Ground-state conditions on ⟨ZZ⟩ for the transverse-field Ising ferromagnet on a four-coordinated tetragonal net, J = (−0.2, −1), h = 3

Spins 1/2 with Pauli matrices X, Y, Z sit on an infinite four-coordinated tetragonal net. Its 3D cell has eight sites (A1 to A8), and A5(0,0,−1) is A5 shifted by (0,0,−1) cells. Each cell's 16 bonds form two symmetry classes:
class 1, J₁ = −0.2: A1–A2, A1–A5(0,0,−1), A2–A8, A3–A4, A3–A6, A4–A7(0,0,1), A5–A8, A6–A7 (making chains)
class 2, J₂ = −1: A1–A3, A1–A3(0,−1,−1), A2–A6(0,−1,0), A2–A6(1,−1,−1), A4–A5, A4–A5(−1,0,0), A7–A8(−1,0,0), A7–A8(−1,1,0) (making chains)
H = Σ J ZᵢZⱼ − h Σ Xᵢ counts each bond once, with h = 3. Bound z₁, the mean of ⟨ZZ⟩ over the class-1 bonds, from both sides, for every periodic state that has the least energy per site, e.

Bounds and ranges are rounded outwards (lower ends down, upper ends up). Widths and percentages come from the printed numbers.

Let z₁, z₂ be the means of ⟨ZZ⟩ over each class and x that of ⟨X⟩ over the sites. Then e = −0.2 z₁ − z₂ − 3x. A ground state is stationary, ⟨[H, O]⟩ = 0 for any local O. It is also stable, ⟨P†[H, P]⟩ ≥ 0, as no local operator P can lower its energy (Bratteli–Kishimoto–Robinson). Both conditions are linear in the state, so they survive averaging over symmetries.

Call A1 site 0 and its neighbours A2, A5(0,0,−1), A3, A3(0,−1,−1) sites 1 to 4. Then
  [H, Z₀]/2i = 3Y₀
  [H, Y₀]/2i = −3Z₀ + 0.2 X₀Z₁ + 0.2 X₀Z₂ + X₀Z₃ + X₀Z₄
For P = aZ₀ + ibY₀, stability reads a²(3x) + 2ab(3) + b²(3x + 0.4 z₁ + 2z₂) ≥ 0 for all real a and b. So x > 0 and, since |⟨ZZ⟩| ≤ 1, the determinant gives 3x² + 2.4 x ≥ 3. That alone proves x ≥ 0.677.
Stationarity of Y₀Z₁, with equivalent strings merged, is
  0.2 x + 3⟨Y₀Y₁⟩ − 3z₁ + 0.2 ⟨X₀Z₁Z₂⟩ + ⟨X₀Z₁Z₃⟩ + ⟨X₀Z₁Z₄⟩ = 0.

Any state bounds e from above. These repeat a unit along the given cell vectors, perhaps with commuting or disjoint gates on top, so that interval arithmetic can evaluate them on the infinite lattice.
optimized unit | repeated by | e ≤
eight unentangled spins | (1,0,0) (0,1,0) (0,0,1) | −3 + 10⁻⁶
eight spins with 16 commuting gates exp(−iθSᶻSᶻ), one a bond, in local axes | (1,0,0) (0,1,0) (0,0,1) | −3.0842
two 12-site clusters | (1,1,0) (1,0,−2) (1,−1,−1) | −3.0700
one 16-site cluster joined by four 4-site gates | (1,1,0) (1,−1,−1) (0,0,1) | −3.0847

The matrix ⟨P†Q⟩ over any list of operators is positive semidefinite in every state. A ground state averaged over symmetries keeps its energy, so entries can be equated under translations and 16 point operations, and many vanish or coincide by spin symmetries and time reversal. Optimizing over the remaining entries, or moments, is a semidefinite program, whose dual certificate is verified in interval arithmetic. The list is centred on A1, with 1 included, and reach is the sum of an operator's sites' distances from the centre, in bonds. This positivity uses X, Y, Z to reach 2 (51); H's own bond strings to reach 1 (4); other Pauli strings on bonds to reach 1 (32); products of spins two steps apart to reach 2 (162). Stability uses X, Y, Z to reach 1 (15); bond strings to reach 1 (36). The equations come from those short products O of two listed operators whose commutator needs no new moment. Each row minimizes and maximizes z₁, and also e where no trial energy is assumed.
row | constraints | moments | equations | z₁ | width, of the possible 2 | e | seconds for z₁
1 | positivity, and e at most the unentangled state's | 1228 | 0 | −0.156 to 0.266 | 21% | ≥ −3.0887 | 3
2 | positivity, and e at most the best trial state's | 1228 | 0 | 0.000 to 0.083 | 4.2% | ≥ −3.0887 | 3
3 | positivity and stationarity, with no trial state | 1228 | 26 | −0.708 to 0.708 | 71% | −3.0887 to 3.0887 | 2
4 | row 3, and stability for P on one site | 1228 | 26 | −0.024 to 0.125 | 7.5% | −3.0887 to −3.0034 | 3
5 | row 3, and stability for sums of one-site operators | 1228 | 26 | 0.025 to 0.057 | 1.6% | −3.0887 to −3.0785 | 4
6 | row 5, with bond strings in those sums | 1228 | 26 | 0.030 to 0.045 | 0.75% | −3.0887 to −3.0864 | 4
7 | row 6 without stationarity | 1228 | 0 | 0.029 to 0.047 | 0.90% | −3.0887 to −3.0864 | 4
8 | row 6, and e at most the best trial state's | 1228 | 26 | 0.030 to 0.045 | 0.75% | ≥ −3.0887 | 3
9 | row 8 with longer lists | 2199 | 198 | 0.033 to 0.041 | 0.40% | ≥ −3.0880 | 24

Row 9 takes H's own bond strings to reach 3 (16); three-spin products to reach 2 (162) for positivity and X, Y, Z to reach 2 (51) for stability. The trial energy alone (row 2) leaves a window of 0.083, stability and stationarity alone (row 6) leave 0.015, and together (row 8) they leave 0.015. With no wavefunction at all, the conditions prove e ≤ −3.0864, which beats every trial state here.

The rows' certificates aren't printed. Row 9 gives the best lower bound on e, and row 6 the best upper one. So −3.0880 ≤ e ≤ −3.0864. Quantum Monte Carlo on 1728 sites at temperature 1/10 gives an uncertified −3.0887 ± 0.0007, which is 0.0007 below the lower bound, but within its error of it.
The result is 0.033 ≤ z₁ ≤ 0.041, from row 9. The unentangled state has 0.000, which is ruled out, and the best trial state has 0.009, which is ruled out. Row 8 also bounds other symmetry-averaged means:
mean | proved range
z₂ | 0.165 to 0.175
x | 0.968 to 0.972
ZZ on A1–A8 (2 steps apart) | −0.018 to 0.026
ZZ on A1–A4 (2 steps apart) | −0.003 to 0.026
ZZ on A1–A7 (3 steps apart) | −0.041 to 0.047
ZZ on A1–A5 (3 steps apart) | −0.036 to 0.044

At other fields, row 6 needs no trial state to give:
h | z₁ | e | width of e's range, relative to its lower end
1 | −0.195 to 0.802 | −1.4180 to −1.2075 | 15%
2 | 0.033 to 0.148 | −2.1402 to −2.1269 | 0.62%
4 | 0.024 to 0.029 | −4.0657 to −4.0650 | 0.017%
5 | 0.019 to 0.022 | −5.0524 to −5.0520 | 0.0079%
7 | 0.014 to 0.015 | −7.0373 to −7.0371 | 0.0028%